Handy–Bessis bounds for a superconducting island with Josephson energy −cos φ − 30 cos 2φ − 6 cos 4φ

A superconducting island has H = 4n² + V in units of its charging energy e²/2C, with V = −cos φ − 30 cos 2φ − 6 cos 4φ. The phase φ has period 2π, and n = −i d/dφ counts Cooper pairs, with no cut-off. V has a local minimum of −37.0 at φ = 0; a local minimum of −35.0 at φ = π; local maxima of 24.0 at φ ≈ ±1.61. Bound the lowest level, E₀.

Bounds, including derived ones, are rounded outwards (lower ones down, upper ones up). Widths come from the printed numbers.

The lowest state has no node, so cₜ = ∫ψ cos tφ dφ are the moments of a positive measure. For a test function h, (H − E)h = R with
  R = −4h″ + (−cos φ − 30 cos 2φ − 6 cos 4φ − E)h.
At E = E₀, ∫Rψ dφ = 0. Taking h = cos tφ gives
  −3cₜ₊₄ − 15cₜ₊₂ − 0.5cₜ₊₁ + [4t² − E]cₜ − 0.5cₜ₋₁ − 15cₜ₋₂ − 3cₜ₋₄ = 0
With c₀ = 1, in terms of E, c₁, c₂ and c₃,
  c₄ = (−E − c₁ − 30c₂)/6
  c₅ = (−1 − 22c₁ − 2Ec₁ − c₂ − 36c₃)/6
  c₆ = (−30 + 5E + 4c₁ + 176c₂ − 2Ec₂ − c₃)/6
  c₇ = (30 + E + 445c₁ + 60Ec₁ + 54c₂ + 1512c₃ − 12Ec₃)/36
  c₈ = (865 − 278E + 2E² − 226c₁ + 4Ec₁ − 9299c₂ + 120Ec₂ + 60c₃)/36

Their Toeplitz matrix must be positive. Where that fails, some h has R > 0, which the integral above forbids at E₀. At E = −23,
  h = 3.6 + 2 cos 2φ + cos 4φ
  h″ = −8 cos 2φ − 16 cos 4φ
  R = 49.8 − 4.6 cos φ − 51 cos 2φ − 1.5 cos 3φ + 35.4 cos 4φ − 0.5 cos 5φ − 21 cos 6φ − 3 cos 8φ
R is positive, with minimum 3.6 at φ = 0. As h > 0 too, the local energy E + R/h exceeds E, and E₀ > −23 (Barta).
At E = −18.76,
  h = 129.7 + 21 cos φ + 140 cos 2φ + 10 cos 3φ + 36 cos 4φ + 2 cos 5φ + 6 cos 6φ + cos 8φ
  h″ = −21 cos φ − 560 cos 2φ − 90 cos 3φ − 576 cos 4φ − 50 cos 5φ − 216 cos 6φ − 64 cos 8φ
  R = 214.672 − 222.74 cos φ − 18.1 cos 2φ + 51.6 cos 3φ + 2.16 cos 4φ + 3.52 cos 5φ + 0.56 cos 6φ − 63.5 cos 7φ + 76.76 cos 8φ − 6.5 cos 9φ − 33 cos 10φ − 3 cos 12φ
R is positive, with minimum 2.4 at φ = 0. Also h > 0, so E₀ > −18.76.
At E = −16,
  h = −22 − 22 cos φ − 28 cos 2φ − 10 cos 3φ − 8 cos 4φ − 2 cos 5φ − cos 6φ
  h″ = 22 cos φ + 112 cos 2φ + 90 cos 3φ + 128 cos 4φ + 50 cos 5φ + 36 cos 6φ
  R = 103 + 112 cos φ − 13 cos 2φ − 76 cos 3φ − 67 cos 4φ − 11.5 cos 5φ + 45 cos 6φ + 60.5 cos 7φ + 39 cos 8φ + 6 cos 9φ + 3 cos 10φ
R is positive, with minimum 2.5 at φ ≈ ±2.80. Here h < 0, so the local energy E + R/h is below E, and E₀ < −16.
At E = −18.4,
  h = −38 − 410 cos φ − 70 cos 2φ − 133 cos 3φ − 20 cos 4φ − 30 cos 5φ − 5 cos 7φ − cos 8φ
  h″ = 410 cos φ + 280 cos 2φ + 1197 cos 3φ + 320 cos 4φ + 750 cos 5φ + 245 cos 7φ + 64 cos 8φ
  R = 615.8 − 477 cos φ − 486.5 cos 2φ + 654.8 cos 3φ − 285.5 cos 4φ − 242 cos 5φ + 542.5 cos 6φ − 222.5 cos 7φ − 211.9 cos 8φ + 165.5 cos 9φ + 15 cos 10φ + 15 cos 11φ + 3 cos 12φ
R is positive, with minimum 5.8 at φ ≈ ±0.796. Here h changes sign at φ ≈ ±1.48. Kept only where h < 0, so that hR < 0, the test function is a trial state of energy below E, so E₀ < −18.4.
The table has the best bounds found as more moments are used, each with an exactly checked h. Diagonalization guides the search for E. The interval's width is relative to the first excitation energy, E₁ − E₀ ≈ 1.88.

moments up to | largest parity block | E₀ | width | seconds
harmonic 4 | 3 | [−37.01, 24.03] | 32 | 0.03
harmonic 6 | 4 | [−28.97, 6.09] | 19 | 0.03
harmonic 8 | 5 | [−21.55, −12.43] | 4.9 | 0.03
harmonic 10 | 6 | [−19.22, −16.50] | 1.4 | 0.04
harmonic 12 | 7 | [−18.72, −18.46] | 0.14 | 0.04
harmonic 14 | 8 | [−18.622, −18.593] | 0.015 | 0.06
harmonic 16 | 9 | [−18.6090, −18.6064] | 0.0014 | 0.06
harmonic 20 | 11 | [−18.607709, −18.607695] | 7.4×10⁻⁶ | 0.09
harmonic 24 | 13 | [−18.60770234, −18.60770229] | 2.7×10⁻⁸ | 0.1

Let E* be the lowest level for V = −cos φ − 30 cos 2φ − 3 cos 4φ. With test functions h,
  R = −4h″ + (−cos φ − 30 cos 2φ − 3 cos 4φ − E)h
  −1.5cₜ₊₄ − 15cₜ₊₂ − 0.5cₜ₊₁ + [4t² − E]cₜ − 0.5cₜ₋₁ − 15cₜ₋₂ − 1.5cₜ₋₄ = 0
  c₄ = (−E − c₁ − 30c₂)/3
  c₅ = (−1 − 22c₁ − 2Ec₁ − c₂ − 33c₃)/3
  c₆ = (−30 + 10E + 9c₁ + 329c₂ − 2Ec₂ − c₃)/3
At E = −18,
  h = 23.9 + 2 cos φ + 23 cos 2φ + 2 cos 3φ + 5 cos 4φ + cos 6φ
  h″ = −2 cos φ − 92 cos 2φ − 18 cos 3φ − 80 cos 4φ − 36 cos 6φ
  R = 76.7 − 54.4 cos φ − 48 cos 2φ + 61 cos 3φ − 22.7 cos 4φ − 36 cos 5φ + 52.5 cos 6φ − 3.5 cos 7φ − 22.5 cos 8φ − 1.5 cos 10φ
R is positive, with minimum 1.6 at φ = 0. Also h > 0, so E* > −18.
At E = −11,
  h = −2.5 − 4 cos 2φ − cos 4φ
  h″ = 16 cos 2φ + 16 cos 4φ
  R = 34 + 4.5 cos φ − 12 cos 2φ + 2.5 cos 3φ − 7.5 cos 4φ + 0.5 cos 5φ + 21 cos 6φ + 1.5 cos 8φ
R is positive, with minimum 3.6 at φ ≈ ±2.71. Here h changes sign at φ ≈ ±1.05 and ±2.09, so E* < −11.
Moments up to harmonic 24 put E* in [−17.51232409, −17.51232407], and E* − E₀ in [1.09537820, 1.09537827].